Density-matrix bounds for NaNH as Na–N–H bends, (3e, 5o)

The model geometry is Cs, with these bond lengths in Å: Na–N 2.15; N–H 1.04. Angle: H–N–Na 122°. From there the angle Na–N–H is set to θ = 90°, 105°, 120°, 135° and 150°. At each point H is the Coulomb Hamiltonian of 3 electrons in the 5 natural orbitals of a ²A″ CASSCF/cc-pVDZ solution, with 8 inner orbitals (7 a′, 1 a″) kept full. This finite model is defined by its integrals in double precision, and its lower bounds say nothing about the continuum.

Orbitals at 120° (Cs labels; main atomic weights; outer means beyond the valence shells):
1 (a′): σ(Na–N); N 2p 80%, Na 3s 11%
2 (a″): N 2pπ
3 (a′): partly outer
4 (a″): outer N p
5 (a′): outer N d

E(θ) is H's lowest doublet eigenvalue, in millihartree (mEh) from −216.806 hartree. The correlation energy will mean its depth below Φ, the high-spin determinant of these orbitals with most weight in that state. How do the lower bounds hold up along this path, and what do they prove about its shape?

Energy bounds are rounded outwards (lower ones down, upper ones up). The gaps and percentages that follow come from the printed numbers, and are rounded up where marked ≤.

⟨H⟩ is linear in the one- and two-electron density matrices (the moments), so its minimum under conditions that every state obeys is a lower bound, here certified in interval arithmetic. The minimizing moments are called the optimum. With annihilators a, occupations n = a†a and their total N, ⟨B†B⟩ ≥ 0 for any linear combination B of monomials aa (D), a†a† (Q) or a†a (G). For aaa (T1) or a†aa (T2), the three-electron terms cancel in ⟨B†B + BB†⟩ ≥ 0. With S_z = S = 1/2, the sum rules are ⟨X(N↑ − 2)⟩ = ⟨X(N↓ − 1)⟩ = ⟨XS₊⟩ = 0 for X = 1 or a†a.

Full CI gives the trial state Ψ (²A″), which is numerically exact, so the gaps below are the lower bounds' own slack.
θ | natural occupations | weight of Φ | correlation energy | E ≤
90° | 1.95 0.99 0.04 0.01 0.00 | 0.97 | 34.1 | −28.239
105° | 1.95 0.99 0.05 0.01 0.00 | 0.97 | 34.3 | −32.076
120° | 1.95 0.99 0.04 0.01 0.00 | 0.97 | 34.2 | −33.859
135° | 1.96 0.99 0.04 0.01 0.00 | 0.97 | 33.7 | −34.136
150° | 1.96 0.99 0.04 0.01 0.00 | 0.98 | 32.8 | −33.459

Lower bounds, with each gap as a share of the correlation energy:
θ | DQ | DQG | DQG+T1 | DQG+T1+T2
90° | −59.3 (91%) | −28.622 (1.1%) | −28.253 (0.041%) | −28.240 (≤ 0.0030%)
105° | −63.0 (90%) | −32.456 (1.1%) | −32.089 (0.038%) | −32.077 (≤ 0.0030%)
120° | −64.4 (89%) | −34.228 (1.1%) | −33.871 (0.035%) | −33.860 (≤ 0.0030%)
135° | −64.1 (89%) | −34.490 (1.1%) | −34.149 (0.039%) | −34.137 (≤ 0.0030%)
150° | −62.5 (89%) | −33.781 (0.98%) | −33.471 (0.037%) | −33.460 (≤ 0.0031%)
mean seconds | 0.04 | 0.07 | 0.1 | 0.5

Next is the DQG optimum, uncertified. An eigenvalue is the least value of a condition's mean square over B with coefficients of norm 1 (– if above −10⁻⁵).
θ | DQG gap | largest difference from Ψ's occupations | T1 eigenvalue | T2 eigenvalue | gap closed by T1
90° | 0.383 | 0.0012 | −0.00058 | −0.00074 | 96%
105° | 0.380 | 0.0012 | −0.00058 | −0.00074 | 97%
120° | 0.369 | 0.0011 | −0.00055 | −0.00072 | 97%
135° | 0.354 | 0.0010 | −0.00049 | −0.00068 | 96%
150° | 0.322 | 0.0008 | −0.00042 | −0.00059 | 96%

At 90°, where the DQG gap is largest in mEh, Ψ has the leading weights |21000⟩ 0.971, |01200⟩ 0.017, |10110⟩ 0.0087 (digits are occupations of that point's natural orbitals, in order). The DQG optimum violates T2, for example on orbitals 1 [σ(Na–N)], 2 [N 2pπ], 3 [σ*(Na–N)] and 4 [outer N p]. Take B₁ = a†₃↓a₂↑a₁↑, B₂ = a†₁↓a₄↑a₁↑ and B₃ = a†₃↓a₄↑a₃↑ (braces are anticommutators).
rounded mean of | Ψ | DQG
{B₁†, B₁} = n₁↑n₂↑(1−n₃↓) + (1−n₁↑)(1−n₂↑)n₃↓ = n₃↓ + n₁↑n₂↑ − n₁↑n₃↓ − n₂↑n₃↓ | 0.9715 | 0.9710
{B₂†, B₂} = n₁↑(1−n₁↓)n₄↑ + (1−n₁↑)n₁↓(1−n₄↑) | 0.0056 | 0.0057
{B₃†, B₃} = n₃↑(1−n₃↓)n₄↑ + (1−n₃↑)n₃↓(1−n₄↑) | 0.0035 | 0.0035
{B₁†, B₂} = −[n₁↑ + (1−n₁↑)]a†₁↓a†₂↑a₄↑a₃↓ = −a†₁↓a†₂↑a₄↑a₃↓ | −0.0718 | −0.0742
{B₁†, B₃} = [(1−n₃↓) + n₃↓]a†₁↑a†₂↑a₄↑a₃↑ = a†₁↑a†₂↑a₄↑a₃↑ | 0.0545 | 0.0574
{B₂†, B₃} = [n₄↑ + (1−n₄↑)]a†₁↑a†₃↓a₃↑a₁↓ = a†₁↑a†₃↓a₃↑a₁↓ | −0.0037 | −0.0038
For B = B₁ + 7B₂ − 7B₃, the last column gives ⟨B†B + BB†⟩ = 0.9710 + 49×0.0057 + 49×0.0035 − 14×0.0742 − 14×0.0574 + 98×0.0038 = −0.0482, against 0.0118 in Ψ. Alone, this 3×3 block gives E ≥ −28.436, closing 49% of the gap.

That optimum also violates T1, for example on orbitals 1 [σ(Na–N)], 2 [N 2pπ], 3 [σ*(Na–N)] and 4 [outer N p]. Take B₁ = a₄↑a₃↓a₃↑, B₂ = a₃↑a₂↑a₁↓ and B₃ = a₃↓a₂↑a₁↑.
rounded mean of | Ψ | DQG
{B₁†, B₁} = n₃↑n₃↓n₄↑ + (1−n₃↑)(1−n₃↓)(1−n₄↑) = 1 − n₃↑ − n₃↓ − n₄↑ + n₃↑n₃↓ + n₃↑n₄↑ + n₃↓n₄↑ | 0.97226 | 0.97178
{B₂†, B₂} = n₁↓n₂↑n₃↑ + (1−n₁↓)(1−n₂↑)(1−n₃↑) | 0.00564 | 0.00578
{B₃†, B₃} = n₁↑n₂↑n₃↓ + (1−n₁↑)(1−n₂↑)(1−n₃↓) | 0.00351 | 0.00362
{B₁†, B₂} = [n₃↑ + (1−n₃↑)]a†₃↓a†₄↑a₂↑a₁↓ = a†₃↓a†₄↑a₂↑a₁↓ | 0.07175 | 0.07423
{B₁†, B₃} = −[n₃↓ + (1−n₃↓)]a†₃↑a†₄↑a₂↑a₁↑ = −a†₃↑a†₄↑a₂↑a₁↑ | −0.05453 | −0.05745
{B₂†, B₃} = [n₂↑ + (1−n₂↑)]a†₁↓a†₃↑a₃↓a₁↑ = a†₁↓a†₃↑a₃↓a₁↑ | −0.00369 | −0.00376
For B = B₁ − 7B₂ + 6B₃, the last column gives ⟨B†B + BB†⟩ = 0.97178 + 49×0.00578 + 36×0.00362 − 14×0.07423 − 12×0.05745 + 84×0.00376 = −0.02746, against 0.02608 in Ψ. Alone, this 3×3 block gives E ≥ −28.497, closing 33% of the gap.

At 120°, Ψ has the leading weights |21000⟩ 0.972, |01200⟩ 0.016, |10110⟩ 0.0083. The DQG optimum violates T2, for example on orbitals 1 [σ(Na–N)], 2 [N 2pπ], 3 [partly outer] and 4 [outer N p]. Take B₁ = a†₃↓a₂↑a₁↑, B₂ = a†₁↓a₄↑a₁↑ and B₃ = a†₃↓a₄↑a₃↑.
rounded mean of | Ψ | DQG
{B₁†, B₁} = n₁↑n₂↑(1−n₃↓) + (1−n₁↑)(1−n₂↑)n₃↓ = n₃↓ + n₁↑n₂↑ − n₁↑n₃↓ − n₂↑n₃↓ | 0.9721 | 0.9718
{B₂†, B₂} = n₁↑(1−n₁↓)n₄↑ + (1−n₁↑)n₁↓(1−n₄↑) | 0.0054 | 0.0055
{B₃†, B₃} = n₃↑(1−n₃↓)n₄↑ + (1−n₃↑)n₃↓(1−n₄↑) | 0.0033 | 0.0034
{B₁†, B₂} = −[n₁↑ + (1−n₁↑)]a†₁↓a†₂↑a₄↑a₃↓ = −a†₁↓a†₂↑a₄↑a₃↓ | −0.0702 | −0.0726
{B₁†, B₃} = [(1−n₃↓) + n₃↓]a†₁↑a†₂↑a₄↑a₃↑ = a†₁↑a†₂↑a₄↑a₃↑ | 0.0533 | 0.0561
{B₂†, B₃} = [n₄↑ + (1−n₄↑)]a†₁↑a†₃↓a₃↑a₁↓ = a†₁↑a†₃↓a₃↑a₁↓ | −0.0035 | −0.0036
For B = B₁ + 7B₂ − 7B₃, the last column gives ⟨B†B + BB†⟩ = 0.9718 + 49×0.0055 + 49×0.0034 − 14×0.0726 − 14×0.0561 + 98×0.0036 = −0.0411, against 0.0124 in Ψ. Alone, this 3×3 block gives E ≥ −34.036, closing 52% of the gap.

That optimum also violates T1, for example on orbitals 1 [σ(Na–N)], 2 [N 2pπ], 3 [partly outer] and 4 [outer N p]. Take B₁ = a₄↑a₃↓a₃↑, B₂ = a₃↑a₂↑a₁↓ and B₃ = a₃↓a₂↑a₁↑.
rounded mean of | Ψ | DQG
{B₁†, B₁} = n₃↑n₃↓n₄↑ + (1−n₃↑)(1−n₃↓)(1−n₄↑) = 1 − n₃↑ − n₃↓ − n₄↑ + n₃↑n₃↓ + n₃↑n₄↑ + n₃↓n₄↑ | 0.97300 | 0.97255
{B₂†, B₂} = n₁↓n₂↑n₃↑ + (1−n₁↓)(1−n₂↑)(1−n₃↑) | 0.00541 | 0.00553
{B₃†, B₃} = n₁↑n₂↑n₃↓ + (1−n₁↑)(1−n₂↑)(1−n₃↓) | 0.00335 | 0.00348
{B₁†, B₂} = [n₃↑ + (1−n₃↑)]a†₃↓a†₄↑a₂↑a₁↓ = a†₃↓a†₄↑a₂↑a₁↓ | 0.07019 | 0.07256
{B₁†, B₃} = −[n₃↓ + (1−n₃↓)]a†₃↑a†₄↑a₂↑a₁↑ = −a†₃↑a†₄↑a₂↑a₁↑ | −0.05326 | −0.05611
{B₂†, B₃} = [n₂↑ + (1−n₂↑)]a†₁↓a†₃↑a₃↓a₁↑ = a†₁↓a†₃↑a₃↓a₁↑ | −0.00350 | −0.00356
For B = B₁ − 8B₂ + 7B₃, the last column gives ⟨B†B + BB†⟩ = 0.97255 + 64×0.00553 + 49×0.00348 − 16×0.07256 − 14×0.05611 + 112×0.00356 = −0.05079, against 0.00671 in Ψ. Alone, this 3×3 block gives E ≥ −34.105, closing 33% of the gap.

At 150°, Ψ has the leading weights |21000⟩ 0.976, |01200⟩ 0.013, |10110⟩ 0.0074. The DQG optimum violates T2, for example on orbitals 1 [on N], 2 [N 2pπ], 3 [partly outer] and 4 [outer N p]. Take B₁ = a†₃↓a₂↑a₁↑, B₂ = a†₁↓a₄↑a₁↑ and B₃ = a†₃↓a₄↑a₃↑.
rounded mean of | Ψ | DQG
{B₁†, B₁} = n₁↑n₂↑(1−n₃↓) + (1−n₁↑)(1−n₂↑)n₃↓ = n₃↓ + n₁↑n₂↑ − n₁↑n₃↓ − n₂↑n₃↓ | 0.97632 | 0.97610
{B₂†, B₂} = n₁↑(1−n₁↓)n₄↑ + (1−n₁↑)n₁↓(1−n₄↑) | 0.00484 | 0.00489
{B₃†, B₃} = n₃↑(1−n₃↓)n₄↑ + (1−n₃↑)n₃↓(1−n₄↑) | 0.00287 | 0.00292
{B₁†, B₂} = −[n₁↑ + (1−n₁↑)]a†₁↓a†₂↑a₄↑a₃↓ = −a†₁↓a†₂↑a₄↑a₃↓ | 0.06678 | 0.06868
{B₁†, B₃} = [(1−n₃↓) + n₃↓]a†₁↑a†₂↑a₄↑a₃↑ = a†₁↑a†₂↑a₄↑a₃↑ | −0.04977 | −0.05211
{B₂†, B₃} = [n₄↑ + (1−n₄↑)]a†₁↑a†₃↓a₃↑a₁↓ = a†₁↑a†₃↓a₃↑a₁↓ | −0.00313 | −0.00316
For B = B₁ − 8B₂ + 7B₃, the last column gives ⟨B†B + BB†⟩ = 0.97610 + 64×0.00489 + 49×0.00292 − 16×0.06868 − 14×0.05211 + 112×0.00316 = −0.04236, against 0.01201 in Ψ. Alone, this 3×3 block, the better of two tried, gives E ≥ −33.625, closing 48% of the gap.

One point's lower bound and another's upper bound enclose E(150°) − E(135°), which the trial energies put at 0.677.
conditions | at least | at most | width over that
DQG | −33.781 − (−34.136) = 0.355 | −33.459 − (−34.490) = 1.031 | 99.9%
DQG+T1 | −33.471 − (−34.136) = 0.665 | −33.459 − (−34.149) = 0.69 | 3.7%
DQG+T1+T2 | −33.460 − (−34.136) = 0.676 | −33.459 − (−34.137) = 0.678 | 0.30%
DQG+T1 proves that 135° is the lowest of these points in this orbital space, whereas DQG cannot rule out 120°.